Classical Heisenberg spins on the ABC-stacked triangular lattice, with J₁, J₂, J₃ and J₆

The infinite ABC-stacked triangular lattice consists of the integer points (x, y, z) with x − y ≡ z mod 3, with metric R² = x² + xy + y² + 4z². Each site has a classical unit vector S in three dimensions, and H = Σ J Sᵢ·Sⱼ, counting each pair once, with couplings labelled by symmetry class.

class | R² | example | pairs per site
1 | 3 | (0,0,0) to (1,1,0) | 3
2 | 5 | (0,0,0) to (1,0,1) | 3
3 | 8 | (0,0,0) to (0,2,1) | 3
6 | 12 | (0,0,0) to (2,2,0) | 3

Bound the ground-state energy per site, E₀, for (J₁, J₂, J₃, J₆) = (4, 2, −2, 1), (8, 4, 2, 1), (5, 2, 1, 1) and (−5, 2, −2, 1).

Decimal bounds are rounded outwards (lower ones down, upper ones up). Gaps come from the printed bounds.

The Luttinger–Tisza method relaxes |S| = 1 on every site to ⟨|S|²⟩ = 1 on average. The energy is then a quadratic form in Fourier modes, so E₀ ≥ min λ(k), where λ is Λ = ½ Σ J e^(ik·r), summed over the separations r. Here k·r = ux + vy + wz.
Λ = J₁(cos(2u−v) + cos(u+v) + cos(u−2v)) + J₂(cos(u+w) + cos(u−v−w) + cos(v−w)) + J₃(cos(2u−w) + cos(2u−2v+w) + cos(2v+w)) + J₆(cos(4u−2v) + cos(2u+2v) + cos(2u−4v))

Symmetric points of the zone give:
k₁ = (0°, 0°, 0°): 3J₁ + 3J₂ + 3J₃ + 3J₆
k₂ = (0°, 0°, 180°): 3J₁ − 3J₂ − 3J₃ + 3J₆
k₃ = (−60°, 60°, 60°): J₂ + 3J₆ − J₁ − 3J₃
k₄ = (60°, −60°, 120°): 3J₃ + 3J₆ − J₁ − J₂

For (4, 2, −2, 1), in terms of each class's mean C = ⟨Sᵢ·Sⱼ⟩, the energy per site is E = 12C₁ + 6C₂ − 6C₃ + 3C₆ ≥ −27. A squared sum of the spins a, b, c, … of a cluster is never negative, and averaging it over the cluster's symmetry images constrains these means. Brackets give the classes of its pairs. Elaborate squares can do better than simple ones, but are listed only where they match the best bound from λ.
On the octahedron a (0,0,0), b (1,1,0), c (−1,2,0), d (1,0,1), e (−1,1,1), f (0,2,1) [ab, ac, bc, de, df, ef in class 1; ad, ae, bd, bf, ce, cf in 2; af, be, cd in 3], ⟨|d + e + f − a − b − c|²⟩ = 6 + 12C₁ − 12C₂ − 6C₃, so L₁ = 1 + 2C₁ − 2C₂ − C₃ ≥ 0.
On the tetrahedron a (2,−1,0), b (0,0,0), c (1,1,0), d (1,0,1) [ab, ac, bc in 1; ad, bd, cd in 2], ⟨|a + b + c + d|²⟩ = 4 + 6C₁ + 6C₂, so L₂ = 2 + 3C₁ + 3C₂ ≥ 0.
On the tetrahedron a (1,−2,0), b (3,0,0), c (−1,2,0), d (1,0,1) [ad, bd, cd in 3; ab, ac, bc in 6], L₃ = ⟨|a + b + c − 2d|²⟩ = 7 − 12C₃ + 6C₆ ≥ 0.
On the sites of L₃, ⟨|a + b + c − d|²⟩ = 4 − 6C₃ + 6C₆, so L₄ = 2 − 3C₃ + 3C₆ ≥ 0. So E + 41/4 = (3/2)L₁ + 3L₂ + (1/4)L₃ + (1/2)L₄ ≥ 0.
In floating point, λ = 15, 15, 7, −9 at the symmetric points. The least found is −9.9199, at k = (93.3°, −26.7°, 120°). A grid of N steps along each reciprocal period misses at most B(2π/N)²/8, where B sums bounds on Λ's second derivatives in those phases. With B = 60, the grids N = 8, 64, 8192 (refined only where needed, in interval arithmetic) have the least λ = −9.4853, −9.9194, −9.9199, and so prove E₀ ≥ −14.2, −9.992, −9.9200, in 0.2 s.
Coplanar spins at azimuth k·r on the site at r, with k = (93.3°, −26.7°, 120°), all at polar angle 90° (as whenever none is given), have C = (−0.42482, −0.22387, 0.59810, 0.03658) and E ≤ −9.9199. So −9.9200 ≤ E₀ ≤ −9.9199. Relative to the size of the upper bound, the gaps were 172% (bonds), 3.3% (squares) and 0.0010% (Luttinger–Tisza, all from the grid and rounding). The lower bound used only ⟨|S|²⟩ = 1, so it holds for every mode. The uniform mode has eigenvalue 15, so at magnetization M, E ≥ −9.9200 + 24.92M², and a field h ≥ 49.84, which adds −hM, saturates the spins.

For (8, 4, 2, 1), E = 24C₁ + 12C₂ + 6C₃ + 3C₆ ≥ −45.
On (2,−1,0), (0,0,0), (1,1,0) [all pairs in class 1], ⟨|a + b + c|²⟩ = 3 + 6C₁, so L₅ = 1 + 2C₁ ≥ 0.
On (4,−2,0), (0,0,0), (2,2,0) [all pairs in class 6], ⟨|a + b + c|²⟩ = 3 + 6C₆, so L₆ = 1 + 2C₆ ≥ 0.
On the sites of L₁, ⟨|a + b + c + d + e + f|²⟩ = 6 + 12C₁ + 12C₂ + 6C₃, so L₇ = 1 + 2C₁ + 2C₂ + C₃ ≥ 0. So E + 27/2 = 6L₅ + (3/2)L₆ + 6L₇ ≥ 0.
Here λ = 45, 9, −7, −3 at the symmetric points. A numerical search suggests the line k = (2q, 0, q). Along it, with t = cos q, λ = 128t⁸ − 256t⁶ + 32t⁵ + 240t⁴ − 16t³ − 80t² + 2t − 5, which is least at t = 1/2. The least found is −27/2, at k = (120°, 0°, 60°).
Coplanar spins with k = (120°, 0°, 0°) have C = (−1/2, 0, 0, −1/2) and E = −27/2. So E₀ = −27/2. The gaps were 233% (bonds) and 0 (squares).

For (5, 2, 1, 1), E = 15C₁ + 6C₂ + 3C₃ + 3C₆ ≥ −27. Better, E + 9 = (9/2)L₅ + (3/2)L₆ + 3L₇ ≥ 0.
Here λ = 27, 9, −3, −1 at the symmetric points. A numerical search suggests the line k = (180° + 2q, 0, −q). Along it, with t = cos q, λ = 128t⁸ − 256t⁶ + 16t⁵ + 216t⁴ − 24t³ − 108t² + 9t + 18, which is least at t = 0.8660. The least found is −9, at k = (120°, 0°, 30°).
Coplanar spins with k = (120°, 0°, 0°) have C = (−1/2, 0, 0, −1/2) and E = −9. So E₀ = −9. The gaps were 200% (bonds) and 0 (squares).

For (−5, 2, −2, 1), E = −15C₁ + 6C₂ − 6C₃ + 3C₆ ≥ −30.
On (0,0,0), (1,1,0), (2,2,0) [ab, bc in 1; ac in 6], ⟨|a − 2b + c|²⟩ = 6 − 8C₁ + 2C₆, so L₈ = 3 − 4C₁ + C₆ ≥ 0.
On the rectangle a (0,0,0), b (1,1,0), c (−1,1,1), d (0,2,1) [ab, cd in 1; ac, bd in 2; ad, bc in 3], ⟨|a − b + c − d|²⟩ = 4 − 4C₁ + 4C₂ − 4C₃, so L₉ = 1 − C₁ + C₂ − C₃ ≥ 0.
On the sites of L₈, L₁₀ = ⟨|a − b + c|²⟩ = 3 − 4C₁ + 2C₆ ≥ 0. So E + 51/4 = (3/2)L₈ + 6L₉ + (3/4)L₁₀ ≥ 0.
Here λ = −12, −12, 16, 0 at the symmetric points. A numerical search suggests the line k = (−q, q, 180° + q). Along it, with t = cos 3q, λ = 4t² − 6t − 10, which is least at t = 3/4, where it is −49/4. The least found is −49/4, at k = (13.8°, −13.8°, 166.2°). With B = 64, the grids N = 8, 64, 8192 have the least λ = −12.2426, −12.24788, −49/4, and so prove E₀ ≥ −17.2, −12.325, −12.2501, in 0.5 s.
Coplanar spins with k = (13.8°, −13.8°, 166.2°) have C = (0.8334, −0.9167, −0.7501, 0.4169) and E ≤ −12.2499. So −12.2501 ≤ E₀ ≤ −12.2499. The gaps were 145% (bonds), 4.1% (squares) and 0.0016% (Luttinger–Tisza, all from the grid and rounding).